From D towards DQG, one inequality at a time: quartet VH₂, (7e, 8o)

The model geometry, chosen for the quartet, is C2v, with these bond lengths in Å: each V–H 1.69. Angle: H1–V–H2 118°. H is the Coulomb Hamiltonian of 7 electrons in the 8 natural orbitals of a ⁴B₂ CASSCF/cc-pVTZ solution, with 9 inner orbitals (5 a₁, 2 b₁, 2 b₂) kept full. This finite model is defined by its integrals in double precision, and its lower bounds say nothing about the continuum.

Orbitals (C2v labels; main atomic weights; outer means beyond the valence shells):
1 (a₁): σ(V–H); H 1s 74%, V 4s 20%
2 (b₂): σ(V–H); H 1s 83%, V 3d 12%
3 (b₁), 4 (a₂), 5 (a₁): V 3d
6 (a₁): σ*(V–H); V 4s 61%, H 1s 24%, non-valence 11%
7 (b₂): partly outer
8 (a₁): outer

The determinant Φ with occupations |22111000⟩ and unpaired spins up lies at −944.0088 hartree. E is H's lowest quartet eigenvalue, in millihartree (mEh) from there, and −E will be called the correlation energy. Starting from the D lower bound, how much does each short violated inequality of type Q or G buy?

Energy bounds are rounded outwards (lower ones down, upper ones up). The gaps and percentages that follow come from the printed numbers.

⟨H⟩ is linear in the one- and two-electron density matrices (the moments), so its minimum under conditions that every state obeys is a lower bound, here certified in interval arithmetic. The minimizing moments are called the optimum. With annihilators a, occupations n = a†a and their total N, ⟨B†B⟩ ≥ 0 for any linear combination B of monomials aa (D), a†a† (Q) or a†a (G). With S_z = S = 3/2, the sum rules are ⟨X(N↑ − 5)⟩ = ⟨X(N↓ − 2)⟩ = ⟨XS₊⟩ = 0 for X = 1 or a†a.

Full CI (336 ⁴B₂ functions) gives a state Ψ with the leading weights |22111000⟩ 0.970, |11111110⟩ 0.011, |20111200⟩ 0.0055, |02111200⟩ 0.0035, |20111020⟩ 0.0028, |12111100⟩ 0.0019 and occupations 1.975, 1.969, 1.000, 1.000, 0.999, 0.032, 0.021, 0.004. Ψ proves E ≤ −34.22 and is numerically exact, so a lower bound's gap to that is its own slack. D gives E ≥ −1639.6, a gap of 4691% of the correlation energy, and DQG gives E ≥ −36.34 (6.2%, in 0.7 s). Each step below finds a few monomials that expose a violation in the last optimum, imposes the condition on all their combinations (a small block of its matrix), and minimizes again. Progress is given as a share of the way from D to DQG. Moments are uncertified, and those of the D optimum include the occupations 2.128, 0.979, 2.444, 1.056, 0.001, 0.294, 0.094, 0.004.

Step 1. The optimum violates G on orbitals 1 [σ(V–H)] and 3 [V 3d]. For B = a†₃↑a₁↑, B†B = n₁↑(1−n₃↑) = n₁↑ − n₁↑n₃↑ has the rounded mean 0.000 in Ψ, but −4.615 in that optimum. Then E ≥ −1634.5, up by 5.1, and 0.3% of the way.

Step 2. The optimum violates G on orbitals 1, 2 [σ(V–H)] and 3, 4 [V 3d]. Take B₁ = a†₄↑a₂↑ and B₂ = a†₃↑a₁↑.
rounded mean of | Ψ | after step 1
B₁†B₁ = n₂↑(1−n₄↑) = n₂↑ − n₂↑n₄↑ | 0.001 | 0.458
B₂†B₂ = n₁↑(1−n₃↑) = n₁↑ − n₁↑n₃↑ | 0.000 | 0.000
B₁†B₂ = a†₂↑a₄↑a†₃↑a₁↑ = −a†₂↑a†₃↑a₄↑a₁↑ | 0.000 | 3.584
In the last column B₂ has a mean square of about zero, which by Cauchy–Schwarz leaves no room for such a cross term. For B = B₁ − B₂, ⟨B†B⟩ = 0.458 + 0.000 − 2×3.584 = −6.710, against 0.001 in Ψ. Then E ≥ −1596.3, up by 38.2, and 2.7% of the way.

Step 3. The optimum violates G on orbitals 1 [σ(V–H)] and 5 [V 3d]. For B = a†₁↑a₅↑, B†B = (1−n₁↑)n₅↑ = n₅↑ − n₁↑n₅↑ has the mean 0.012 in Ψ, but −2.502 in that optimum. Then E ≥ −1588.8, up by 7.5, and 3.2% of the way.

Step 4. The optimum violates G on orbitals 2 [σ(V–H)] and 5 [V 3d]. For B = a†₂↑a₅↑, B†B = (1−n₂↑)n₅↑ = n₅↑ − n₂↑n₅↑ has the mean 0.015 in Ψ, but −1.848 in that optimum. Then E ≥ −1584.2, up by 4.6, and 3.5% of the way.

Step 5. The optimum violates G on orbitals 1 [σ(V–H)] and 4 [V 3d]. For B = a†₁↑a₄↑, B†B = (1−n₁↑)n₄↑ = n₄↑ − n₁↑n₄↑ has the mean 0.012 in Ψ, but −2.809 in that optimum. Then E ≥ −1551.7, up by 32.5, and 5.5% of the way.

Step 6. The optimum violates G on orbitals 2 [σ(V–H)] and 3 [V 3d]. For B = a†₂↑a₃↑, B†B = (1−n₂↑)n₃↑ = n₃↑ − n₂↑n₃↑ has the mean 0.015 in Ψ, but −4.007 in that optimum. Then E ≥ −1517.3, up by 34.4, and 7.6% of the way.

Step 7. The optimum violates G on orbitals 1, 2 [σ(V–H)]. For B = a†₂↑a₁↑, B†B = n₁↑(1−n₂↑) = n₁↑ − n₁↑n₂↑ has the mean 0.015 in Ψ, but −2.536 in that optimum. Then E ≥ −1378.1, up by 139.2, and 16% of the way.

Step 8. The optimum violates G on orbitals 5 [V 3d] and 6 [σ*(V–H)]. For B = a†₅↑a₆↑, B†B = (1−n₅↑)n₆↑ = n₆↑ − n₅↑n₆↑ has the mean 0.001 in Ψ, but −1.495 in that optimum. Then E ≥ −1322.3, up by 55.8, and 20% of the way.

Step 9. The optimum violates G on orbitals 1, 2 [σ(V–H)] and 3, 4 [V 3d]. Take B₁ = a†₂↑a₄↓ and B₂ = a†₁↑a₃↓.
rounded mean of | Ψ | after step 8
B₁†B₁ = (1−n₂↑)n₄↓ = n₄↓ − n₂↑n₄↓ | 0.000 | 0.058
B₂†B₂ = (1−n₁↑)n₃↓ = n₃↓ − n₁↑n₃↓ | 0.000 | −0.158
B₁†B₂ = a†₄↓a₂↑a†₁↑a₃↓ = −a†₁↑a†₄↓a₃↓a₂↑ | 0.000 | 1.283
The last column's −0.158 for B₂ is already impossible, and the cross term makes it worse. For B = B₁ − B₂, ⟨B†B⟩ = 0.058 − 0.158 − 2×1.283 = −2.666, against 0.000 in Ψ. Then E ≥ −1299.0, up by 23.3, and 21% of the way.

Step 10. The optimum violates G on orbitals 1, 2 [σ(V–H)] and 5 [V 3d]. Take B₁ = a†₅↑a₂↑ and B₂ = a†₁↑a₂↑.
rounded mean of | Ψ | after step 9
B₁†B₁ = n₂↑(1−n₅↑) = n₂↑ − n₂↑n₅↑ | 0.001 | −0.075
B₂†B₂ = (1−n₁↑)n₂↑ = n₂↑ − n₁↑n₂↑ | 0.012 | −0.170
B₁†B₂ = −n₂↑a†₁↑a₅↑ | 0.000 | 1.008
The last column's −0.170 for B₂ is already impossible, and the cross term makes it worse. For B = B₁ − B₂, ⟨B†B⟩ = −0.075 − 0.170 − 2×1.008 = −2.261, against 0.013 in Ψ. Then E ≥ −1276.0, up by 23.0, and 23% of the way.

Some later steps, taken in the same way:
step | type | the block's lowest eigenvalue | E ≥ | of the way | gap over −E
15 | G | −0.86 | −1224.0 | 26% | 3477%
20 | G | −0.63 | −1106.9 | 33% | 3135%
30 | G | −0.54 | −895.5 | 46% | 2517%
40 | Q | −0.51 | −701.1 | 59% | 1949%

At step 10, withdrawing the block of step 1, 2, 3, 4, 5, 6, 7, 8, 9 or 10 would cost under 0.1, 266.8, 278.1, 39.8, 273.1, 256.3, 0.5, 29.7, 24.2 or 23.0 mEh. After step 40, the whole matrices still have an eigenvalue of −0.71 in Q and −2.0 in G.